Density-matrix conditions for a seven-site cluster with 13 bonds in the extended Hubbard model

The seven sites have one orbital each, and the 13 bonds are 1–2–3–4–5, 1–3, 1–4, 1–5, 1–6, 2–4, 2–5, 2–6, 2–7 and 4–6. The Hamiltonian is H = −t Σ hᵢⱼ + U Σ nᵢ↑nᵢ↓ + V Σ (nᵢ − 1)(nⱼ − 1), where hᵢⱼ = Σσ (c†ᵢσ cⱼσ + h.c.) hops along a bond. Here t = 1, U = 12 and V = 1.5 on the bonds, so energies are in units of t.

We bound E₀, the lowest energy of this finite lattice model with four electrons and any spin, by minimizing ⟨H⟩ under conditions that every two-electron density matrix obeys. The dual solutions are verified in interval arithmetic.

Bounds are rounded outwards (lower ones down, upper ones up). Gaps, gains and their percentages come from the printed numbers, and those marked ≤ are rounded up.

The one-electron levels are −4.216, −0.446, 0 (twice), 1, 1.431 and 2.231, so four free electrons close a shell below a gap of 0.446. The best determinant found, which breaks spin symmetry with |n↑ − n↓| up to 0.79, gives E₀ ≤ −3.454 and a Lanczos vector of spin 0 over 441 determinants gives E₀ ≤ −4.504, a correlation energy of 1.050.

Averaged over spin rotations and the 12 permutations of the sites that preserve H, the one- and two-electron density matrices have 159 distinct entries, which fix ⟨H⟩ and are tied by ⟨Σnᵢ⟩ = 4 and ⟨c†c(Σnᵢ − 4)⟩ = 0. Condition D asks for ⟨A†A⟩ ≥ 0 for every combination A of products cc, which gives blocks of 28 singlet and 21 triplet pairs. Alone, it lets all 6 electron pairs take the ground state of two electrons with the one-body terms divided by 3, after the products of charges are expanded. That energy is at least −5.5922 for a singlet and −4.8861 for a triplet, so E₀ ≥ 19.5 + 6×(−5.5922) = −14.0532. This puts 3.39 electrons in one orbital.

Q does the same for c†c†, and G for c†c less a constant, with 49 charge and 49 spin operators. T1 and T2 ask for ⟨A†A + AA†⟩ ≥ 0 with A made of ccc or of c†cc, in which three-electron terms cancel; T2 has 343 spin-½ and 147 spin-3/2 operators. Symmetry splits the blocks further.

conditions | largest block | seconds | E₀ ≥ | gap/correlation energy
DQ | 17 | 0.06 | −6.974 | 235%
DG | 27 | 0.1 | −5.123 | 59%
DQG | 27 | 0.09 | −5.100 | 57%
DQG + T1 | 50 | 0.2 | −5.076 | 54%
DQG + T2 terms within a bond | 44 | 0.1 | −5.095 | 56%
DQG + T2 terms on any two sites | 71 | 0.2 | −5.091 | 56%
DQG + T1 + T2 | 155 | 1.2 | −4.908 | 38%

The optima found violate the missing conditions by these lowest eigenvalues, for A with a unit vector of coefficients over distinct products of spin orbitals.

optimum | Q (singlet, triplet) | G (charge, spin) | T1 (spin ½, 3/2) | T2 (spin ½, 3/2)
D | −0.90, −0.90 | −0.96, −3.4 | −0.97, −0.97 | −3.4, −3.4
DQ | imposed | −0.35, −0.31 | −0.15, −0.10 | −0.45, −0.43
DG | −0.024, ≥ 0 | imposed | −0.033, −0.0020 | −0.071, −0.042
DQG | imposed | imposed | −0.013, −0.00078 | −0.041, −0.045
DQG + T1 | imposed | imposed | imposed | −0.027, −0.042

A most violated T2 operator at the DQG optimum has 0%, 27% and 73% of its weight on one, two and three sites. Of the 0.192 that T1 and T2 gain together, T1 alone brings 13% and T2 within bonds 3%. Taking one block out of DQG lowers its unrounded bound by 4.944 for D's singlets, 1.110 for G's charge block, 0.490 for G's spin block, 0.067 for D's triplets and 0.023 for Q's singlets, and by under 0.001 for Q's triplets. Some of the uncertified optimal moments compare with the symmetry-averaged trial state's as follows.

moment | DQ | DQG | all five | trial state
⟨n₁⟩ | 0.731 | 0.607 | 0.625 | 0.587
⟨n₂⟩ | 0.829 | 0.818 | 0.819 | 0.871
⟨n₃⟩ | 0.505 | 0.576 | 0.566 | 0.573
⟨n₇⟩ | 0.197 | 0.242 | 0.231 | 0.235
⟨n₁↑n₁↓⟩ | 0.004 | 0.011 | 0.014 | 0.019
⟨n₂↑n₂↓⟩ | 0.010 | 0.022 | 0.029 | 0.036
⟨n₃↑n₃↓⟩ | 0.0003 | 0.003 | 0.003 | 0.006
⟨n₇↑n₇↓⟩ | 0.000 | 0.0003 | 0.0002 | 0.0002
⟨h₁₂⟩ | 0.484 | 0.448 | 0.408 | 0.341
⟨h₁₃⟩ | 0.536 | 0.574 | 0.578 | 0.622
⟨h₁₄⟩ | 0.702 | 0.821 | 0.779 | 0.940
⟨h₂₃⟩ | 0.449 | 0.422 | 0.427 | 0.312
⟨h₂₇⟩ | 0.590 | 0.625 | 0.650 | 0.771
⟨S₁·S₂⟩ | −0.221 | −0.066 | −0.043 | −0.005
⟨S₁·S₃⟩ | −0.057 | −0.069 | −0.077 | −0.067
⟨S₁·S₄⟩ | −0.325 | −0.203 | −0.186 | −0.213
⟨S₂·S₃⟩ | −0.075 | −0.086 | −0.110 | −0.193
natural occupation 1 | 1.828 | 1.778 | 1.773 | 1.770
natural occupation 2 | 0.735 | 0.765 | 0.794 | 0.950
natural occupation 3 | 0.425 | 0.577 | 0.550 | 0.558
natural occupation 4 | 0.425 | 0.577 | 0.550 | 0.558

As the electron number N varies, the first three rungs give these lower bounds.

N | best determinant | trial spin | E₀ ≤ | DQ | DG | DQG | last gap/correlation energy
2 | 0.36534 | 0 | −0.61302 | −0.61303 | −0.61303 | −0.61303 | ≤0.01%
3 | −2.992 | 1/2 | −3.721 | −4.514 | −3.919 | −3.910 | 26%
4 | −3.454 | 0 | −4.504 | −6.974 | −5.123 | −5.100 | 57%
5 | −4.270 | 1/2 | −5.311 | −8.888 | −6.071 | −6.013 | 67%
6 | −3.767 | 0 | −4.512 | −10.473 | −5.678 | −5.626 | 150%